Barta and Temple with polynomials for a linear potential in a disc

(a) A particle in the unit disc, with ψ = 0 on the boundary, has H = −∇² + V with V = −12r (ħ²/2m = 1). E₀ is its lowest energy with angular momentum ℓ = 1. Enclose E₀.
(b) As in (a), with V = −30r.

Bounds are rounded outwards (lower ones down, upper ones up), the second level without V is rounded down, and energy variances are rounded up. Gaps and percentages come from the rounded numbers as printed.

(a) Writing ψ = re^(iθ)f(r) makes f a radial function in 4 dimensions, with ∇²f = f″ + 3f′/r and weight r³.

If f > 0 inside, Barta's inequality gives E₀ ≥ inf U, where U = Hf/f.

For f = (1 − r)(1 + 2r/3) = 1 − r/3 − 2r²/3, Hf = 1/r + 16/3 − 12r + 4r² + 8r³, and
  r(1 − r)(3 + 2r)(U − 39/8) = 3 + 11r/8 − 249r²/8 + 87r³/4 + 24r⁴ = r(r − 1/2)²(183/4 + 24r) + (69/8)(r − 7/12)² + 25/384 ≥ 0
so E₀ ≥ 39/8 = 4.875.

For f = (1 − r)(1 + r − r²) = 1 − 2r² + r³, Hf = 16 − 27r + 24r³ − 12r⁴, and
  (1 − r)(1 + r − r²)(U − 20/3) = 28/3 − 27r + 40r²/3 + 52r³/3 − 12r⁴ = (r − 2/3)²[(1 − r)(32/3 + 12r) + 70/9] + 2(r − 3/4)² + 7/648 ≥ 0
so E₀ ≥ 20/3 > 6.6666.

Without V the second level of this sector is j² > 49, with j the second zero of the Bessel function of order 1. As
  V + 12 = 12 − 12r = 12(1 − r) ≥ 0
H's second level is E₁ ≥ 49 − 12 = 37 = ρ. If E₁ ≥ ρ, then (H − E₀)(H − ρ) ≥ 0, so a state of mean energy η < ρ and variance σ² gives Temple's bounds η − σ²/(ρ − η) ≤ E₀ ≤ η.

For f = 1 + r/2 − 3r² + 3r³/2, (H − 8)f = −3/(2r) + 16 − 77r/2 + 18r² + 24r³ − 18r⁴. Averaging over the normalized measure, ⟨rⁿ⟩ = 4/(n + 4). Then
  ‖f‖² = ⟨1 + r − 23r²/4 + 21r⁴/2 − 9r⁵ + 9r⁶/4⟩ = 1 + 4/5 − 23/6 + 21/4 − 4 + 9/10 = 7/60
  (f, (H − 8)f) = ⟨−3/(2r) + 61/4 − 26r − 103r²/2 + 345r³/2 − 471r⁴/4 − 54r⁵ + 90r⁶ − 27r⁷⟩ = −2 + 61/4 − 104/5 − 103/3 + 690/7 − 471/8 − 24 + 36 − 108/11 = −47/9240
  ‖(H − 8)f‖² = ⟨9/(4r²) − 48/r + 743/2 − 1286r + 7945r²/4 − 564r³ − 2100r⁴ + 2250r⁵ − 72r⁶ − 864r⁷ + 324r⁸⟩ = 9/2 − 64 + 743/2 − 5144/5 + 7945/6 − 2256/7 − 1050 + 1000 − 144/5 − 3456/11 + 108 = 229/2310
so η = 8 + (−47/9240)/(7/60) = 8577/1078 and σ² = (229/2310)/(7/60) − (47/1078)² < 0.848. Thus E₀ ≥ 8577/1078 − 0.848/(37 − 8577/1078) > 7.9272.

So 7.9272 ≤ E₀ ≤ 7.9565, a gap of 0.20% of the kinetic energy (14.8). Numerically (uncertified) E₀ ≈ 7.93713. On the same scale the lower bounds 4.8750, 6.6666 and 7.9272 miss it by 21%, 8.6% and 0.067%, and the upper by 0.13%.

(b) For f = (1 − r)(1 + r) = 1 − r², Hf = 8 − 30r + 30r³, and
  (1 − r)(1 + r)(U + 23/4) = 55/4 − 30r − 23r²/4 + 30r³ = (r − 2/3)²(215/12 + 30r) + (49/3)(r − 25/42)² ≥ 0
so E₀ ≥ −23/4 = −5.75.

As
  V + 30 = 30 − 30r = 30(1 − r) ≥ 0
H's second level is E₁ ≥ 49 − 30 = 19 = ρ.

For f = 1 + 3r/2 − 9r²/2 + 2r³, (H + 2)f = −9/(2r) + 38 − 57r − 54r² + 139r³ − 60r⁴. Averaging over the normalized measure, ⟨rⁿ⟩ = 4/(n + 4). Then
  ‖f‖² = ⟨1 + 3r − 27r²/4 − 19r³/2 + 105r⁴/4 − 18r⁵ + 4r⁶⟩ = 1 + 12/5 − 9/2 − 38/7 + 105/8 − 8 + 8/5 = 11/56
  (f, (H + 2)f) = ⟨−9/(2r) + 125/4 + 81r/4 − 639r²/2 + 781r³/2 + 555r⁴/2 − 1647r⁵/2 + 548r⁶ − 120r⁷⟩ = −6 + 125/4 + 81/5 − 213 + 1562/7 + 555/4 − 366 + 1096/5 − 480/11 = −36/385
  ‖(H + 2)f‖² = ⟨81/(4r²) − 342/r + 1957 − 3846r − 2106r² + 17260r³ − 17490r⁴ − 8172r⁵ + 25801r⁶ − 16680r⁷ + 3600r⁸⟩ = 81/2 − 456 + 1957 − 15384/5 − 1404 + 69040/7 − 8745 − 3632 + 51602/5 − 66720/11 + 1200 = 1157/770
so η = −2 + (−36/385)/(11/56) = −1498/605 and σ² = (1157/770)/(11/56) − (288/605)² < 7.43. Thus E₀ ≥ −1498/605 − 7.43/(19 + 1498/605) > −2.83.

So −2.83 ≤ E₀ ≤ −2.47, a gap of 2.3% of the kinetic energy (15.4). Numerically (uncertified) E₀ ≈ −2.597. On the same scale the lower bounds −5.75 and −2.83 miss it by 20% and 1.5%, and the upper by 0.82%.